Lowest energy at 10 flux quanta per cell in a hexagonal lattice with plane group p31m

A spinless charge in the infinite plane has H = (−i∇ − A)² + V, with

V = −0.1 C₁ − 0.1 C₂
C₁ = cos 2x + cos 2y + cos(2x − 2y)
C₂ = sin(3x − 2y) + sin(3x − y) − sin(2x − 3y) − sin(2x + y) − sin(x − 3y) − sin(x + 2y)

The coordinates are the phases bᵢ·r of the cell's reciprocal basis, so ∇² = ∂x² + ∂x∂y + ∂y², with energies in units of ħ²b₁²/2m. Reciprocal vectors G = (h, j) have integer entries, and |G|² = h² + hj + j². Lengths are in units of 1/b₁. The field B = curl A is uniform, and B times the cell's area is 2π × 10. Bound the bottom E₀ of the spectrum.

Bounds are rounded outwards (lower ones down, upper ones up) unless marked ≈, and the factors exp(−X/2) and √(1 − exp(−X)) below are rounded up. Percentages come from the printed numbers.

The cell's area is 4π²/√0.75, so B ≈ 1.3783222, and without V the Landau levels are (2n + 1)B. Term by term V ≥ −(0.1×3 + 0.1×6) = −0.9, and subdividing the cell proves V ≥ v = −0.492. Hence E₀ ≥ B + v ≥ 0.886. By the diamagnetic inequality, E₀ is also at least its value with no field, which plane waves put above −0.009. To mix the two, let K = (−i∇ − A)² ≥ B and write H = 0.9K + (0.1K + V). The bracket is at least the bottom of −0.1∇² + V, which plane waves put above −0.090. So E₀ ≥ 0.9B − 0.090 ≥ 1.150, better than either.

Let P project on the lowest Landau level. It turns a wave exp(iG·r) into exp(−X/2) times a unitary, with X = |G|²/2B. These are the waves of V and V²:

wave | G² | sum of coefficients' sizes ≤ | X | exp(−X/2) ≤
C₁ | 4 | 3 | 1.451 | 0.485
C₂ | 7 | 6 | 2.54 | 0.281
C₃ = cos x + cos y + cos(x − y) | 1 | 3 | 0.363 | 0.835
C₄ = cos(2x − y) + cos(x − 2y) + cos(x + y) | 3 | 3 | 1.088 | 0.581
C₅ = sin(2x − y) − sin(x − 2y) − sin(x + y) | 3 | 3 | 1.088 | 0.581
C₆ = cos(3x − 2y) + cos(3x − y) + cos(2x − 3y) + cos(2x + y) + cos(x − 3y) + cos(x + 2y) | 7 | 6 | 2.54 | 0.281
C₈ = sin(4x − 3y) + sin(4x − y) − sin(3x − 4y) − sin(3x + y) − sin(x − 4y) − sin(x + 3y) | 13 | 6 | 4.72 | 0.095
C₉ = cos 4x + cos 4y + cos(4x − 4y) | 16 | 3 | 5.804 | 0.055
C₁₀ = sin(5x − 3y) + sin(5x − 2y) − sin(3x − 5y) − sin(3x + 2y) − sin(2x − 5y) − sin(2x + 3y) | 19 | 6 | 6.89 | 0.032
C₁₁ = cos(5x − 4y) + cos(5x − y) + cos(4x − 5y) + cos(4x + y) + cos(x − 5y) + cos(x + 4y) | 21 | 6 | 7.62 | 0.023
C₁₂ = sin(5x − 4y) + sin(5x − y) − sin(4x − 5y) − sin(4x + y) − sin(x − 5y) − sin(x + 4y) | 21 | 6 | 7.62 | 0.023
C₁₃ = cos 5x + cos 5y + cos(5x − 5y) | 25 | 3 | 9.07 | 0.011
C₁₄ = cos(6x − 3y) + cos(3x − 6y) + cos(3x + 3y) | 27 | 3 | 9.79 | 0.008
C₁₅ = cos(6x − 4y) + cos(6x − 2y) + cos(4x − 6y) + cos(4x + 2y) + cos(2x − 6y) + cos(2x + 4y) | 28 | 6 | 10.2 | 0.007

So ‖PVP‖ ≤ 0.3×0.485 + 0.6×0.281 = 0.3141. Each wave leaks out of the level with amplitude √(1 − exp(−X)), so the squared coupling to higher levels is at most (0.3×0.876 + 0.6×0.96)² ≤ 0.704. It's also at most ‖PV²P‖, and
V² = 0.045 + 0.01 C₁ + 0.01 C₃ − 0.01 C₄ − 0.02 C₅ − 0.01 C₆ − 0.01 C₈ + 0.015 C₉ + 0.01 C₁₀ + 0.01 C₁₁ + 0.01 C₁₂ + 0.01 C₁₃ − 0.01 C₁₄ − 0.005 C₁₅
makes that at most 0.045 + 0.03×0.485 + 0.03×0.835 + 0.03×0.581 + 0.06×0.581 + 0.06×0.281 + 0.06×0.095 + 0.045×0.055 + 0.06×0.032 + 0.06×0.023 + 0.06×0.023 + 0.03×0.011 + 0.03×0.008 + 0.03×0.007 ≤ 0.168. The two blocks of H are at least B − 0.3141 ≥ 1.0642 and 3B + v ≥ 3.6429. The 2×2 matrix with that diagonal and squared coupling 0.168 gives E₀ ≥ 1.000, which is no improvement. From above, the level's Gaussian state damps each wave by exp(−X). Centred at (0, 0)π, where C₁ ≈ 3.00 and C₂ ≈ 0, it gives E₀ ≤ 1.309.

The unitaries for (1, 0) and (0, 1) commute up to exp(±2πi × 1/10), so they reduce to 10×10 clock and shift matrices, times phases exp(iθ₁) and exp(iθ₂). Now let P keep N levels. At each θ, Ritz's method gives an upper bound. Any E < (2N + 1)B + v is a lower one if no eigenvalue falls below it on subtracting [PV²P − (PVP)²]/[(2N + 1)B + v − E] (Schur). The best state's energy is stationary in θ, so a grid of half-spacing δ misses it by at most ½Σ|V(G)|(|h| + |j|)²δ² ≈ 6.20δ², an allowance that the lower bounds include.

N | (2N + 1)B + v | E₀ ≥ | E₀ ≤ | width/(B − E₀) | allowance for θ | time
1 | 3.64 | 1.251 | 1.269 | 15% | 0.00021 | 1.4 s
2 | 6.40 | 1.2597 | 1.2664 | 5.8% | 2.3×10⁻⁵ | 3.1 s
4 | 11.91 | 1.26187 | 1.26274 | 0.75% | 2.3×10⁻⁵ | 8.2 s
8 | 22.94 | 1.262031 | 1.262063 | 0.028% | 2.3×10⁻⁵ | 27 s
14 | 39.48 | 1.262032 | 1.262056 | 0.021% | 2.3×10⁻⁵ | 62 s

So 1.262032 ≤ E₀ ≤ 1.262056, and the lattice lowers the energy by between 0.116266 and 0.116291. The lowest level's upper bound alone finds 94% of the proved 0.116266. At other fields:

flux quanta | B | E₀ | B − E₀
0 | 0 | [−0.009, −0.008] | [0.008, 0.009]
5 | 0.6892 | [0.636, 0.637] | [0.052, 0.054]
10 | 1.3783222 | [1.262032, 1.262056] | [0.116266, 0.116291]
20 | 2.7566 | [2.553, 2.554] | [0.202, 0.204]